Cutting planes from counting electrons and coupling spins: 11 electrons in 7 orbitals of ClO at 2.60 Å

ClO, with its nuclei 2.60 Å apart along z. We keep 11 electrons in 7 atom-centred combinations of ROHF/cc-pVTZ orbitals of the doublet, and freeze the other 14. They are 1 = s(Cl), 2 = px(O), 3 = py(Cl), 4 = px(Cl), 5 = p(Cl→O), 6 = p(O→Cl), 7 = py(O).

H = Σ h_pq E_pq + ½ Σ (pq|rs)(E_pq E_rs − δ_qr E_ps), where E_pq = a_p†a_q + b_p†b_q, and a and b annihilate up and down electrons. Our bounds are for this finite model, defined by these rounded integrals, with h_pq = h_qp, (pq|rs) = (qp|rs) = (rs|pq) and all others zero. All energies are in millihartree.
h11 = −4825, h22 = −4192, h33 = −4147, h44 = −4149, h55 = −4244, h66 = −4252, h77 = −4231, h15 = −213, h16 = 3, h24 = 4, h37 = 4, h56 = 6
(11|11) = 588, (11|22) = 194, (11|33) = 534, (11|44) = 535, (11|55) = 523, (11|66) = 208, (11|77) = 194, (22|22) = 809, (22|33) = 194, (22|44) = 194, (22|55) = 224, (22|66) = 713, (22|77) = 742, (33|33) = 533, (33|44) = 475, (33|55) = 470, (33|66) = 208, (33|77) = 195, (44|44) = 534, (44|55) = 471, (44|66) = 207, (44|77) = 194, (55|55) = 531, (55|66) = 245, (55|77) = 224, (66|66) = 777, (66|77) = 725, (77|77) = 842
(13|13) = 116, (14|14) = 116, (15|15) = 108, (16|16) = 1, (26|26) = 40, (27|27) = 41, (34|34) = 29, (35|35) = 30, (45|45) = 30, (56|56) = 5, (67|67) = 41
(11|15) = −16, (11|16) = 2, (11|24) = −2, (11|37) = −1, (11|56) = −6, (22|15) = 35, (22|16) = −11, (22|24) = −4, (22|37) = −4, (22|56) = −15, (33|15) = 5, (33|24) = −1, (33|56) = −3, (44|15) = 4, (44|24) = −1, (44|56) = −3, (55|15) = 28, (55|16) = 3, (55|56) = 1, (66|15) = 42, (66|16) = −11, (66|24) = −3, (66|37) = −4, (66|56) = −14, (77|15) = 36, (77|16) = −11, (77|24) = −3, (77|37) = −6, (77|56) = −16
(12|14) = −1, (12|26) = −1, (12|45) = 1, (13|17) = −1, (13|35) = 7, (13|36) = −1, (13|57) = 2, (13|67) = 2, (14|25) = 2, (14|26) = 2, (14|45) = 6, (14|46) = −1, (15|16) = −5, (15|24) = 2, (15|37) = 1, (15|56) = 8, (16|56) = 1, (17|67) = −1, (24|56) = 1, (25|26) = −2, (25|45) = 1, (26|45) = 2, (35|36) = −1, (35|57) = 1, (35|67) = 2, (37|56) = 1, (45|46) = −1, (57|67) = −2

How far can a lower bound on the energy E of the lowest doublet be raised by linear inequalities that can be derived by hand, with no new matrix conditions? The variational 2-RDM (two-electron reduced density matrix) lower bound, or bootstrap, is a semidefinite program. Its unknowns are the one- and two-body moments (expectation values), and it minimizes ⟨H⟩ under conditions that the true state meets. The moments that it finds, the minimizer, need not be those of any state. They can be taken real, and averaged over spin rotations and the changes of orbitals' signs that leave H unchanged. For an open shell, averaging over rotations makes the program smaller but the bound weaker. We start with the sum rules ⟨N⟩ = 11, ⟨E_pq N⟩ = 11⟨E_pq⟩ and ⟨S²⟩ = ¾, and with ⟨O†O⟩ ≥ 0 for every O that removes two electrons (the P condition), adds two (Q) or moves one (G). At each step we try several further conditions, and keep the cheapest that gains at least three quarters as much as the best.

For orbital 1, say, α1 = a1†a1, β1 = b1†b1, α1′ = 1 − α1, n1 = E11, m1 = 2 − n1, q1 = n1 − 1, S1 is its spin, and z1 and s1 project on zero and single occupation. A configuration lists the number of electrons in each orbital. The upper bound comes from a truncated configuration-interaction (CI) trial state, here CI in the configurations 2222111, 2222021, 2222201, 2121221, 1222211, 2212112, 1222121, 2212202, 2022221, 0222221, 2220221 and 2012222, at −27334.120. Its main configurations, with their weights rounded down, are 2222111 93.1%, 2222021 3.1%, 2222201 2.0%, 2121221 0.81%, 1222211 0.48%, 2212112 0.11%. We build several such states with the help of full CI, which is affordable here, and pick one with a small error. Full CI also guides the search, by showing how much is left to gain. Numbers are computed in floating point unless they are called proved. Proved bounds are rounded outwards. Unproved energies and gains can be off by 1 in their last digit, as we round them so that they add up. Working uses the printed numbers, an expectation value given without working uses the unrounded moments, and a 0 may be a small number rounded.

Step 1. P, Q and G give −27340.029, which leaves a gap of 5.909. We show a few of the moments, rounded, in units of 10⁻⁴. We mostly pick ones that differ a lot from the trial state's, or that a test below depends on.
moment | meaning | trial state | minimizer
m2 | holes in px(O) | 91 | 1606
q6 | excess electrons in p(O→Cl) | 206 | 1226
s5 | p(Cl→O) singly occupied | 9334 | 8679
z2 | px(O) empty | 5 | 17
m2q7 | holes in px(O) times excess electrons in py(O) | 2 | 624
m3q7 | holes in py(Cl) times excess electrons in py(O) | 19 | 207
E65 | an electron from p(Cl→O) to p(O→Cl) | 3992 | 4332
Against the trial state, the minimizer changes the terms of H that move no electrons by −1.25. Among the others, it saves most on moving an electron from p(Cl→O) to p(O→Cl) (−4.01).

To find the numbered tests, we scan thousands of simple inequalities at the minimizer, and pick a few that it breaks, favouring short ones with a large estimated gain.

(1) X = α7 + β7 − α2′ − β2′ − β3′ takes integer values, so X(X − 1) ≥ 0.
⟨½X(X − 1)⟩ = ⟨α2′ + β2′ + β3′ + α2′β2′ + α2′β3′ + β2′β3′ − α2′α7 − β2′α7 − α2′β7 − β2′β7 − β3′α7 − β3′β7 + α7β7⟩ = 803 + 803 + 164 + 17 + 3 + 2 − 476 − 639 − 639 − 476 − 103 − 164 + 483 = −222, which is impossible. The trial state gives 13.1.

(2) X = m2 − q7, or 3 less the electrons in px(O) and py(O), takes integer values, so X² ≥ X.
⟨X⟩ = ⟨m2 − q7⟩ = 1606 − 468 = 1138
⟨X²⟩ = ⟨1 + m2 + 2 z2 − s7 − 2 m2q7⟩ = 10000 + 1606 + 2(17) − 9502 − 2(624) = 890
⟨½X(X − 1)⟩ = ½(890) − ½(1138) = −124, which is impossible. The trial state gives 21.6. Mixing in 124/145.6 ≈ 85% of the trial state would repair it, so alone it can close at most that much of the gap.

(3) While p(Cl→O) holds one electron, the other orbitals have spin 0 or 1, to make ½ in all. Then S5·S = ½(S² + S5² − (S − S5)²) is ¾ or −¼. So S5·S ≥ −¼ s5.
⟨S5·S⟩ = ⟨¾ s5 + S1·S5 + S2·S5 + S3·S5 + S4·S5 + S5·S6 + S5·S7⟩ = ¾(8679) + (−5) + (−153) + (−15) + (−2) + (−5441) + (−3445) ≈ −2552
⟨¼ s5 + S5·S⟩ = ¼(8679) + (−2552) ≈ −382, which is impossible. The trial state gives 89. So alone it can close at most 382/471 ≈ 81% of the gap.

A condition's cost is its number of Lagrange multipliers: one for an equation or inequality, and r(r + 1)/2 for each spin block with r rows, which makes 3724 for P, Q and G. Its gain is the rise in the bound when we add it and solve again.
condition | cost | gain
(1) alone | 1 | 0.346
(2) alone | 1 | 0.270
(3) alone | 1 | 0.300
(3) for every choice of orbitals | 7 | 0.574
(2) for every choice of orbitals | 21 | 0.423
(1) for every choice of orbitals | 105 | 0.504
We keep (3) for every choice of orbitals, and the gap falls to 5.335.

Step 2.
moment | meaning | trial state | minimizer
m2 | holes in px(O) | 91 | 1270
q6 | excess electrons in p(O→Cl) | 206 | 1012
s6 | p(O→Cl) singly occupied | 9373 | 8631
q5q7 | excess electrons in p(Cl→O) times excess electrons in py(O) | 7 | 311
E65 | an electron from p(Cl→O) to p(O→Cl) | 3992 | 4450

(4) An orbital that is empty or doubly occupied acts as a spin ½ (Anderson's pseudospin), which adding a pair flips. W = ¼[(n5 − 1)(n7 − 1) − (E57² + E75²)] is a product of the pseudospins of p(Cl→O) and py(O). It is ¼ or −¾ if neither is singly occupied, and otherwise 0. So W ≤ ¼(1 − s7).
⟨¼(1 − s7) − W⟩ = ⟨¼ − ¼ s7 − ¼ q5q7 + ½ E75²⟩ = 2500 − ¼(9583) − ¼(311) + ½(−136) = −41.5, which is impossible. The trial state gives 2.9.

(5) W = 3 S5·S6 − 5 S6·S7 vanishes unless p(O→Cl) has an unpaired electron. If only orbital 5 has one too, W ≥ −9/4, and if only 7 has, W ≥ −5/4. If both have, W is −½ in the quartet and −3 or 4 in the doublets. So W ≥ −3 s6.
⟨3 s6 + 3 S5·S6 − 5 S6·S7⟩ = 3(8631) + 3(−5929) − 5(2094) = −2364, which is impossible. The trial state gives 654. So alone it can close at most 2364/3018 ≈ 78% of the gap.

(6) X = α5 + β5 + α6 + β6 − α4′ − 2 takes integer values, so X(X − 1) ≥ 0.
⟨½X(X − 1)⟩ = ⟨3 + 3 α4′ − 2 α5 − 2 β5 − 2 α6 − 2 β6 − α4′α5 − α4′β5 − α4′α6 − α4′β6 + α5β5 + α5α6 + β5α6 + α5β6 + β5β6 + α6β6⟩ = 30000 + 3(116) − 2(5223) − 2(5223) − 2(5506) − 2(5506) − 114 − 114 − 80 − 60 + 771 + 729 + 4682 + 4682 + 729 + 1191 = −152, which is impossible. The trial state gives 48. So alone it can close at most 152/200 ≈ 76% of the gap.

A triangle inequality says that the probabilities of an occupation pattern on three spin orbitals and of its opposite have a nonnegative sum.
condition | cost | gain
(4) alone | 1 | 0.024
(5) alone | 1 | 0.453
(6) alone | 1 | 0.072
(2) for every choice of orbitals | 21 | 0.129
(4) for every choice of orbitals | 42 | 0.024
(6) for every choice of orbitals | 105 | 0.152
(1) for every choice of orbitals | 105 | 0.152
(5) for every choice of orbitals | 210 | 0.453
all triangle inequalities | 728 | 0.008
We keep (5) alone, and the gap falls to 4.882.

Step 3.
moment | meaning | trial state | minimizer
m2 | holes in px(O) | 91 | 1551
q5 | excess electrons in p(Cl→O) | 32 | 1006
q6 | excess electrons in p(O→Cl) | 206 | 1127
s5 | p(Cl→O) singly occupied | 9334 | 8368
E65 | an electron from p(Cl→O) to p(O→Cl) | 3992 | 4348

(7) X = q5 + q6, the electrons in p(Cl→O) and p(O→Cl) less 2, takes integer values, so X² ≥ X.
⟨X⟩ = ⟨q5 + q6⟩ = 1006 + 1127 = 2133
⟨X²⟩ = ⟨2 − s5 − s6 + 2 q5q6⟩ = 20000 − 8368 − 8663 + 2(−745) = 1479
⟨½X(X − 1)⟩ = ½(1479) − ½(2133) = −327, which is impossible. The trial state gives 90. So alone it can close at most 327/417 ≈ 78% of the gap.

(8) W = 8 S5·S6 + 5 S5·S7 vanishes unless p(Cl→O) has an unpaired electron. If only orbital 6 has one too, W ≥ −6, and if only 7 has, W ≥ −15/4. If both have, W is 13/4 in the quartet and −27/4 or ¼ in the doublets. So W ≥ −(27/4) s5.
⟨(27/4) s5 + 8 S5·S6 + 5 S5·S7⟩ = (27/4)(8368) + 8(−5341) + 5(−3005) = −1269, which is impossible. The trial state gives 616. So alone it can close at most 1269/1885 ≈ 67% of the gap.

condition | cost | gain
(7) alone | 1 | 0.202
(8) alone | 1 | 0.043
(7) and (8) | 2 | 0.245
(7) for every choice of orbitals | 21 | 0.479
(1) for every choice of orbitals | 105 | 0.511
(6) for every choice of orbitals | 105 | 0.511
(8) for every choice of orbitals | 210 | 0.043
The last addition has raised the gain of (1) for every choice of orbitals from 0.152 to 0.511. We keep (7) for every choice of orbitals, and the gap falls to 4.403.

One more scan finds no promising inequality that differs much from the earlier tests, so we stop.

Erdahl's T1 condition is ⟨O†O + OO†⟩ ≥ 0 for any sum O of products of three annihilators. The three-body terms cancel. T2 is like T1, but for products of a creator followed by two annihilators. T2′ extends T2 by letting each of its two squares add its own single annihilators, on any of the same orbitals, to O.
These three additions cost 29, and close 25% of the gap. Leaving out each addition in turn would lose 0.412, 0.803 and 0.479. For comparison, P, Q and G would leave 5.480 with all of T1 at a cost of 6958, or 0.453 with all of T2′ at a cost of 74781. On top of all of T2′, our inequalities would still gain 0.097, so it doesn't imply them all.

For the member of the multiplet with Sz = S, which S₊ annihilates, instead of the average over rotations, P, Q and G alone would cost 10675 and leave an energy gap of 0.432.

For the conditions that we kept, the Lagrange multipliers write H as a constant plus terms with nonnegative expectation values (a sum-of-squares certificate, too long to print). Rounding them and the trial state, checking in exact arithmetic and rounding the result outwards proves −27338.524 ≤ E ≤ −27334.120.
Evaluating the certificate in the trial state shows where the remaining gap is, rounded so as to add up: 1.924 in Q, 1.594 in G, 0.431 in (3) for every choice of orbitals, 0.287 in (5) and 0.167 in (7) for every choice of orbitals. The other condition has under 0.001. Full CI gives −27334.190, so 0.070 of the gap is the trial state's own error.